Glauber dynamics of the Ising model with mixed couplings in a field on the stack of honeycomb layers

Every site of the stack of honeycomb layers (each site has 3 in-plane bonds and 2 interlayer bonds) has a spin + or −. A configuration's weight has a factor 10/9 per in-plane bond with equal spins, 1/2 per interlayer bond with equal spins and 5 per +. At rate 1 each site is redrawn given the rest. Bound the generator's least nonzero decay rate Δ, for all large periodic systems whose sides are multiples of 6 cells.

All bounds and ranges are rounded outwards (lower limits down, upper ones up). The percentage width comes from the printed bounds.

Dobrushin's bound. A one-site difference between two coupled copies heals at rate 1. It spreads to a neighbour no faster than its influence, the total variation by which it changes that neighbour's law. So Δ ≥ 1 − Σ influence. Throughout, outside neighbours are treated as independent, even if shared or adjacent, which only adds cases. A site's law, as one neighbour (the partner) changes, with one row for each value of its odds:
other neighbours | odds +:− without the partner | P(+) if the partner is +, − | influence (decimals rounded up)
in-plane bond (largest only):
in-plane ++, interlayer ++ | 125:81 | 1250/1979, 25/43 | 0.0503
in-plane ++, interlayer +− | 500:81 | 5000/5729, 50/59 | 0.0253
in-plane +−, interlayer ++ | 5:4 | 25/43, 9/17 | 38/731
in-plane +−, interlayer +− | 5:1 | 50/59, 9/11 | 19/649
in-plane +−, interlayer −− | 20:1 | 200/209, 18/19 | 2/209
in-plane −−, interlayer ++ | 81:80 | 9/17, 729/1529 | 0.0527
in-plane −−, interlayer +− | 81:20 | 9/11, 729/929 | 342/10219
in-plane −−, interlayer −− | 81:5 | 18/19, 729/779 | 9/779
interlayer bond:
in-plane +++, interlayer + | 2500:729 | 1250/1979, 5000/5729 | 0.2412
in-plane +++, interlayer − | 10000:729 | 5000/5729, 20000/20729 | 0.0921
in-plane ++−, interlayer + | 25:9 | 25/43, 50/59 | 675/2537
in-plane ++−, interlayer − | 100:9 | 50/59, 200/209 | 0.1095
in-plane +−−, interlayer + | 9:4 | 9/17, 9/11 | 54/187
in-plane +−−, interlayer − | 9:1 | 9/11, 18/19 | 27/209
in-plane −−−, interlayer + | 729:400 | 729/1529, 729/929 | 0.3080
in-plane −−−, interlayer − | 729:100 | 729/929, 729/779 | 0.1512
With the largest influences rounded up, 1 − (3·0.0527 + 2·0.308) gives Δ ≥ 0.2259.

Pairs. Minus the generator is a sum H of projectors hₓ = 1 − (conditional average over site x), which commute unless adjacent, so H² ≥ H + Σ{h,h′} over bonds. Also {h,h′} ≥ −c(h + h′), with c the two sites' maximal correlation given the rest. The largest distinct values:
bond | their odds without each other | joint weights | c²
in-plane | 81:80, 81:80 | [[6561,5832], [5832,6400]] | 0.00277
interlayer | 729:400, 729:400 | [[531441,583200], [583200,160000]] | 0.09482
So the largest c on each bond equals the largest influence, and this gains nothing on Dobrushin.

The coefficient of h may depend on the other sites, which h leaves alone. An exact check shows {h,h′} + ah + a′h′ ≥ 0 with these a, listed by the site's odds without its partner, for partner +, −:
interlayer bond: 2500:729 → 0.21, 0.43; 10000:729 → 0.09, 0.25; 25:9 → 0.23, 0.45; 100:9 → 0.11, 0.29; 729:400 → 0.26, 0.43; 729:100 → 0.14, 0.3; 9:4 → 0.25, 0.44; 9:1 → 0.12, 0.33
in-plane bond: 125:81 → 0.07, 0.03; 500:81 → 0.04, 0.01; 2000:81 → 0.05, −0.02; 5:4 → 0.08, 0.03; 20:1 → 0.04, −0.02; 81:80 → 0.08, 0.04; 81:20 → 0.04, 0.02; 81:5 → 0.02, 0.01; 5:1 → 0.04, 0.02
Over its bonds, a site's a add up, for example, to 2·0.21 + 3·0.07 = 0.63 amid in-plane +++, interlayer ++; 0.43 + 0.09 + 3·0.04 = 0.64 amid in-plane +++, interlayer +−; 2·0.23 + 0.03 + 2·0.08 = 0.65 amid in-plane ++−, interlayer ++; 0.45 + 0.11 + 0.01 + 2·0.04 = 0.65 amid in-plane ++−, interlayer +−; 2·0.25 + 2·0.03 + 0.08 = 0.64 amid in-plane +−−, interlayer ++; 0.44 + 0.12 + 0.04 + 2·0.02 = 0.64 amid in-plane +−−, interlayer +−; 2·0.26 + 3·0.04 = 0.64 amid in-plane −−−, interlayer ++. The largest possible sum is 0.65, so Δ ≥ 0.35.

Clusters. A semidefinite program shares the products in H² among the bonds and the connected sets of k sites, so that each set's Σb{h,h′} + Σah is ≥ 0 for every boundary. Then Δ ≥ 1 − Σa, summed over the sets that contain a site.
k | shapes | boundary cases | Δ ≥ (each a constant) | Δ ≥ (each a depends on the neighbours) | unknowns in the latter | seconds
2 | 2 | 81 | 0.226 | 0.388 | 34 | 0.06
3 | 3 | 927 | 0.306 | 0.418 | 163 | 2
Without the positive products of non-neighbours, k = 3 gives 0.395.

Upper bound. Δ ≤ ⟨H²⟩/⟨H⟩ for any test function. Take Σεₓuₓ, with u = 1, −1 on +, − and ε changing sign across interlayer bonds only. With dₓ = hₓuₓ, the ratio is 1 + 2Σ_bonds Re(ε*ε′)⟨dd′⟩/Σ_sites |ε|²⟨d²⟩. Each average lies between its extremes over all boundary conditions of a surrounding patch:
patch | ⟨d²⟩ | ⟨dd′⟩ in-plane | ⟨dd′⟩ interlayer | Δ ≤
10 sites (0.03 s) | 0.592 to 0.896 | −0.0428 to −0.0172 | 0.112 to 0.198 | 0.693
14 sites (0.05 s) | 0.627 to 0.891 | −0.0424 to −0.0194 | 0.127 to 0.196 | 0.650
20 sites (0.7 s) | 0.648 to 0.787 | −0.042 to −0.0219 | 0.134 to 0.194 | 0.576
Per cell, the last is 1 + (−6·0.0219 − 4·0.134)/(2·0.787). So 0.418 ≤ Δ ≤ 0.576, a width of 27% of the upper bound.